Spin conditions in density-matrix bounds: PO₂⁻ with P–O1 at 1.8 Å, (6e, 6o)

The model geometry is C2v, with these bond lengths in Å: each P–O 1.52. Angle: O1–P–O2 118°. From there P–O1 is set to 1.8 Å, the pieces moving rigidly. H is the Coulomb Hamiltonian of 6 electrons in the 6 natural orbitals of a CASSCF/cc-pVDZ solution, averaged equally over ³A′ and ¹A′, with 13 inner orbitals (11 a′, 2 a″) kept full. This finite model is defined by its integrals in double precision, and its lower bounds say nothing about the continuum.

Orbitals (Cs labels; main atomic weights; outer means beyond the valence shells):
1 (a′): σ(P–O2); O2 2p 63%, P 3p 25%
2 (a′): σ(P–O1); O1 2p 67%, P 3p 16%
3 (a″): π(P–O1); O1 2p 68%, P 3p 21%
4 (a″): π*(P–O); P 3p 54%, O1 2p 31%
5 (a′): σ*(P–O1); P 3p 50%, O1 2p 18%
6 (a′): partly outer

The determinant Φ with occupations |221100⟩ and unpaired spins up lies at −490.3919 hartree. E is H's lowest triplet eigenvalue, in millihartree (mEh) from there, and −E will be called the correlation energy. How much does each way of imposing the spin tighten the lower bound, and can the bounds order the triplet and the singlet of this H?

Energy bounds are rounded outwards (lower ones down, upper ones up). The gaps and percentages that follow come from the printed numbers, and are rounded up where marked ≤.

⟨H⟩ is linear in the one- and two-electron density matrices (the moments), so its minimum under conditions that every state obeys is a lower bound, here certified in interval arithmetic. The minimizing moments are called the optimum. With annihilators a, occupations n = a†a and their total N, ⟨B†B⟩ ≥ 0 for any linear combination B of monomials aa (D), a†a† (Q) or a†a (G). For aaa (T1) or a†aa (T2), the three-electron terms cancel in ⟨B†B + BB†⟩ ≥ 0. T2′ is ⟨B†B + CC†⟩ ≥ 0, where C is of type a†aa and B adds single annihilators to it.

Full CI (93 ³A′ functions) gives a state Ψ with the leading weights |221100⟩ 0.971, |201120⟩ 0.011, |021111⟩ 0.0034, |211110⟩ 0.0028, |212010⟩ 0.0025, |021120⟩ 0.0023 and occupations 1.981, 1.966, 1.002, 0.998, 0.040, 0.013. Ψ proves E ≤ −42.243 and is numerically exact, so a lower bound's gap to that is its own slack. The lowest singlet (¹A′, led by |222000⟩ 0.893, |220200⟩ 0.060) is at most −136.750, the lowest quintet (⁵A′, led by |211110⟩ 0.964, |121101⟩ 0.011) is at most 410.5 and the lowest septet (⁷A′, led by |111111⟩ 1.00) is at most 1349.5.

With only ⟨X(N − 6)⟩ = 0, for X = 1 or a†a, every spin is admitted, so the singlet caps the bound at −136.750. ⟨X(S_z − 1)⟩ = 0 admits every S ≥ 1. ⟨S²⟩ = 2 on spin-averaged moments admits mixtures, such as 2/3 singlet and 1/3 quintet (2/3×0 + 1/3×6 = 2). Those trial states give 2/3×(−136.750) + 1/3×410.5 ≈ 45.7, which is above E, so this mixture does no harm. One can also fix ⟨S²⟩ together with any S_z of the triplet. In the top component, S_z = 1, which is Ψ's and has 4 ↑ and 2 ↓ electrons, ⟨S₋S₊⟩ = 2 − 1×2 = 0, so ⟨XS₊⟩ = 0 as well.

Lower bounds on E, with gaps over the correlation energy:
imposed | moments | DQG | DQG+T1 | DQG+T1+T2′ | seconds | ⟨S²⟩ at DQG
no spin | 204 | −142.6 (238%) | −139.8 (231%) | −137.3 (225%) | 0.08/0.2/0.7 | 0.00
S², averaged | 204 | −51.80 (23%) | −43.758 (3.6%) | −42.465 (0.53%) | 0.06/0.1/0.7 | 2.00
S_z = 1 alone | 500 | −42.485 (0.57%) | −42.269 (0.062%) | −42.245 (≤ 0.0048%) | 0.2/0.4/2.9 | 2.00
S², S_z = 0 | 500 | −51.56 (22%) | −43.563 (3.1%) | −42.299 (0.13%) | 0.3/0.4/3.0 | 2.00
S², S_z = 1, S₊ | 500 | −42.477 (0.55%) | −42.268 (0.059%) | −42.245 (≤ 0.0048%) | 0.2/0.5/2.9 | 2.00

The top component closes 98% of the averaged DQG gap. In a true triplet, the projection theorem gives that component's n↑, n↓ = n/2 ± 1/2 ⟨s·S⟩ for an orbital with occupation n and spin s. At the DQG optima (uncertified):
orbital | n↑, n↓ in Ψ | top component | averaged n | averaged ⟨s·S⟩ | implied n↑, n↓
1 | 0.991, 0.991 | 0.991, 0.990 | 1.973 | 0.016 | 0.995, 0.979
2 | 0.984, 0.982 | 0.984, 0.982 | 1.944 | 0.026 | 0.985, 0.959
3 | 0.999, 0.003 | 0.999, 0.004 | 1.065 | 0.962 | 1.014, 0.052
4 | 0.997, 0.001 | 0.997, 0.001 | 0.937 | 0.964 | 0.951, −0.014
5 | 0.022, 0.017 | 0.023, 0.017 | 0.063 | 0.028 | 0.046, 0.018
6 | 0.006, 0.006 | 0.007, 0.006 | 0.017 | 0.006 | 0.012, 0.006
No triplet has n₃↑ = 1.014 or n₄↓ = −0.014.

Even in the top component, the DQG optimum violates T1, for example on orbitals 2 [σ(P–O1)], 5 [σ*(P–O1)] and 6 [partly outer]. Take B₁ = a₆↑a₅↓a₅↑ and B₂ = a₆↑a₅↑a₂↓ (braces are anticommutators).
rounded mean of | Ψ | DQG
{B₁†, B₁} = n₅↑n₅↓n₆↑ + (1−n₅↑)(1−n₅↓)(1−n₆↑) = 1 − n₅↑ − n₅↓ − n₆↑ + n₅↑n₅↓ + n₅↑n₆↑ + n₅↓n₆↑ | 0.9709 | 0.9712
{B₂†, B₂} = n₂↓n₅↑n₆↑ + (1−n₂↓)(1−n₅↑)(1−n₆↑) | 0.0004 | 0.0001
{B₁†, B₂} = −[n₅↑n₆↑ − (1−n₅↑)(1−n₆↑)]a†₅↓a₂↓ = (1 − n₅↑ − n₆↑)a†₅↓a₂↓ | −0.0202 | −0.0200
For B = B₁ + 31B₂, the last column gives ⟨B†B + BB†⟩ = 0.9712 + 961×0.0001 − 62×0.0200 = −0.1727, against 0.1029 in Ψ. Alone, this 2×2 block gives E ≥ −42.471, closing 2.6% of the gap.

There too, the DQG optimum violates T2, for example on orbitals 1 [σ(P–O2)], 2 [σ(P–O1)], 3 [π(P–O1)] and 5 [σ*(P–O1)]. Take B₁ = a†₃↓a₁↓a₁↑, B₂ = a†₃↓a₂↓a₂↑ and B₃ = a†₃↓a₅↓a₅↑.
rounded mean of | Ψ | DQG
{B₁†, B₁} = n₁↑n₁↓(1−n₃↓) + (1−n₁↑)(1−n₁↓)n₃↓ = n₃↓ + n₁↑n₁↓ − n₁↑n₃↓ − n₁↓n₃↓ | 0.9867 | 0.9871
{B₂†, B₂} = n₂↑n₂↓(1−n₃↓) + (1−n₂↑)(1−n₂↓)n₃↓ | 0.9788 | 0.9789
{B₃†, B₃} = (1−n₃↓)n₅↑n₅↓ + n₃↓(1−n₅↑)(1−n₅↓) | 0.0135 | 0.0132
{B₁†, B₂} = [(1−n₃↓) + n₃↓]a†₁↑a†₁↓a₂↓a₂↑ = a†₁↑a†₁↓a₂↓a₂↑ | 0.0036 | 0.0043
{B₁†, B₃} = [(1−n₃↓) + n₃↓]a†₁↑a†₁↓a₅↓a₅↑ = a†₁↑a†₁↓a₅↓a₅↑ | −0.0475 | −0.0498
{B₂†, B₃} = [(1−n₃↓) + n₃↓]a†₂↑a†₂↓a₅↓a₅↑ = a†₂↑a†₂↓a₅↓a₅↑ | −0.1037 | −0.1053
For B = B₁ + 2B₂ + 17B₃, the last column gives ⟨B†B + BB†⟩ = 0.9871 + 4×0.9789 + 289×0.0132 + 4×0.0043 − 34×0.0498 − 68×0.1053 = −0.1189, against 0.1512 in Ψ. Alone, this 3×3 block gives E ≥ −42.454, closing 9.8% of the gap.

With averaged moments, the DQG optimum violates T1, for example on orbitals 2 [σ(P–O1)], 4 [π*(P–O)] and 5 [σ*(P–O1)]. Take B₁ = a₅↓a₄↑a₂↑ and B₂ = a₅↑a₄↓a₂↑.
rounded mean of | averaged Ψ | DQG
{B₁†, B₁} = n₂↑n₄↑n₅↓ + (1−n₂↑)(1−n₄↑)(1−n₅↓) = 1 − n₂↑ − n₄↑ − n₅↓ + n₂↑n₄↑ + n₂↑n₅↓ + n₄↑n₅↓ | 0.004 | 0.008
{B₂†, B₂} = n₂↑n₄↓n₅↑ + (1−n₂↑)(1−n₄↓)(1−n₅↑) | 0.004 | −0.001
{B₁†, B₂} = [n₂↑ + (1−n₂↑)]a†₄↑a†₅↓a₅↑a₄↓ = a†₄↑a†₅↓a₅↑a₄↓ | 0.000 | 0.008
The last column's −0.001 for B₂ is already impossible, and the cross term makes it worse. For B = B₁ − B₂, ⟨B†B + BB†⟩ = 0.008 − 0.001 − 2×0.008 = −0.009, against 0.008 in the averaged Ψ.

The singlet is bounded with averaged moments and ⟨S²⟩ = 0. With the top component's bounds and the two trial energies, that encloses its height above the triplet.
conditions | singlet ≥ | at least | at most
DQG | −142.36 | −142.36 − (−42.243) = −100.117 | −136.750 − (−42.477) = −94.273
DQG+T1 | −139.51 | −139.51 − (−42.243) = −97.267 | −136.750 − (−42.268) = −94.482
DQG+T1+T2′ | −137.202 | −137.202 − (−42.243) = −94.959 | −136.750 − (−42.245) = −94.505
DQG proves that the singlet is the lower of the two in these orbitals, and the last rung pins the splitting to a width of 0.454, or 0.48% of the trial energies' difference.